Seven strictly correlated dipoles in a row of three model atoms

On a continuous line, the density ρ is a sum of normalized peaks, with weights 2.5 for exp(−3|x|), 3.5 for exp(−|x − 2|) and 1 for exp(−3|x − 5|). Pairs at distance d repel with w = 1/d³. V is the least mean repulsion of any plan, a joint distribution of the seven positions with density ρ.

Bounds on the repulsion are rounded outwards (lower ones down, upper ones up). Gaps come from the printed numbers.

Let N(x) be the mean number to the left of x. For falling, convex w, Seidl's plan is optimal (Colombo, De Pascale and Di Marino): draw t uniformly from (0, 1), and put the dipoles where N(x) = t, t + 1, t + 2, t + 3, t + 4, t + 5 and t + 6. It keeps the count in every interval as steady as whole numbers allow. Here the dipoles' territories meet at x = −0.15, 0.16, 0.90, 1.85, 2.56 and 4.56.

To bound its energy, cut t into K equal slices. Since w is convex, a pair's mean repulsion in a slice is at least w at its mean distance (Jensen), and at most the chord of w there, drawn across all distances that the positions' ranges allow (w at the least, if they are unbounded). For K = 5, with the chords from unrounded positions:
t | ranges of the positions | mean positions | repulsion ≥ | ≤
0 to 0.2 | −∞ to −0.85, −0.15 to −0.08, 0.16 to 0.24, 0.90 to 1.14, 1.85 to 1.97, 2.56 to 2.78, 4.56 to 4.83 | −1.5188, −0.1143, 0.1994, 1.0218, 1.9123, 2.6670, 4.7123 | 40.1 | 59.0
0.2 to 0.4 | −0.85 to −0.52, −0.08 to −0.02, 0.24 to 0.35, 1.14 to 1.36, 1.97 to 2.09, 2.78 to 3.07, 4.83 to 4.99 | −0.663, −0.051, 0.295, 1.252, 2.031, 2.919, 4.918 | 35.8 | 49.9
0.4 to 0.6 | −0.52 to −0.35, −0.02 to 0.03, 0.35 to 0.49, 1.36 to 1.55, 2.09 to 2.22, 3.07 to 3.46, 4.99 to 5.14 | −0.432, 0.003, 0.417, 1.455, 2.156, 3.254, 5.062 | 33.7 | 46.1
0.6 to 0.8 | −0.35 to −0.24, 0.03 to 0.09, 0.49 to 0.67, 1.55 to 1.71, 2.22 to 2.38, 3.46 to 4.04, 5.14 to 5.42 | −0.2921, 0.0582, 0.5787, 1.6295, 2.2991, 3.7358, 5.2636 | 37.6 | 52.1
0.8 to 1 | −0.24 to −0.15, 0.09 to 0.16, 0.67 to 0.90, 1.71 to 1.85, 2.38 to 2.56, 4.04 to 4.56, 5.42 to ∞ | −0.1921, 0.1223, 0.7856, 1.7803, 2.4662, 4.3255, 5.9426 | 42.0 | 59.9

Averaging over the slices, with the last upper bound standing for V in gap/V:
K | V ≥ | V ≤ | gap/V | time
1 | 21.1 | no bound | – | 0.02 s
2 | 34.7 | 223.3 | 490% | 0.02 s
5 | 37.84 | 53.40 | 40% | 0.05 s
20 | 38.47 | 39.36 | 2.3% | 0.2 s
100 | 38.517 | 38.553 | 0.093% | 0.9 s
500 | 38.51921 | 38.52063 | 0.0037% | 4 s

The dual certificate is the Kantorovich potential u, whose slope at x is the leftward force from the other dipoles when one is at x. With u(−∞) = 0, uncertified and from unrounded positions:
x | ρ | N(x) | the others | u′ | u
−3 | 0.012 | 0.012 | −0.1, 0.2, 0.9, 1.9, 2.6, 4.6 | 0.10 | 0.11
−2 | 0.041 | 0.035 | −0.1, 0.2, 0.9, 1.9, 2.6, 4.6 | 0.45 | 0.33
−1 | 0.27 | 0.149 | −0.1, 0.2, 1.1, 1.9, 2.7, 4.8 | 6.08 | 2.21
0 | 4.0 | 1.487 | −0.4, 0.4, 1.4, 2.1, 3.2, 5.1 | 30.13 | 112.64
1 | 0.83 | 3.082 | −1.4, −0.1, 0.2, 1.9, 2.6, 4.7 | −4.03 | 6.25
2 | 1.8 | 4.247 | −0.7, −0.1, 0.3, 1.2, 2.8, 4.9 | −1.67 | 12.38
3 | 0.65 | 5.357 | −0.6, 0.0, 0.3, 1.3, 2.1, 5.0 | −4.20 | 2.35
4 | 0.31 | 5.788 | −0.2, 0.1, 0.7, 1.7, 2.4, 5.4 | 0.22 | 1.00
5 | 1.6 | 6.413 | −0.5, 0.0, 0.4, 1.4, 2.1, 3.1 | −0.30 | 1.07
6 | 0.11 | 6.943 | −0.2, 0.1, 0.8, 1.8, 2.5, 4.4 | −0.55 | 0.35
7 | 0.016 | 6.987 | −0.2, 0.2, 0.9, 1.8, 2.5, 4.5 | −0.10 | 0.10

Moving the peaks, with their shapes fixed (K = 200):
centres | V ≥ | V ≤
0, 1, 2.5 | 81.141 | 81.157
0, 1.5, 3.75 | 52.091 | 52.102
0, 3, 7.5 | 27.9889 | 27.9965
0, 4, 10 | 24.7163 | 24.7236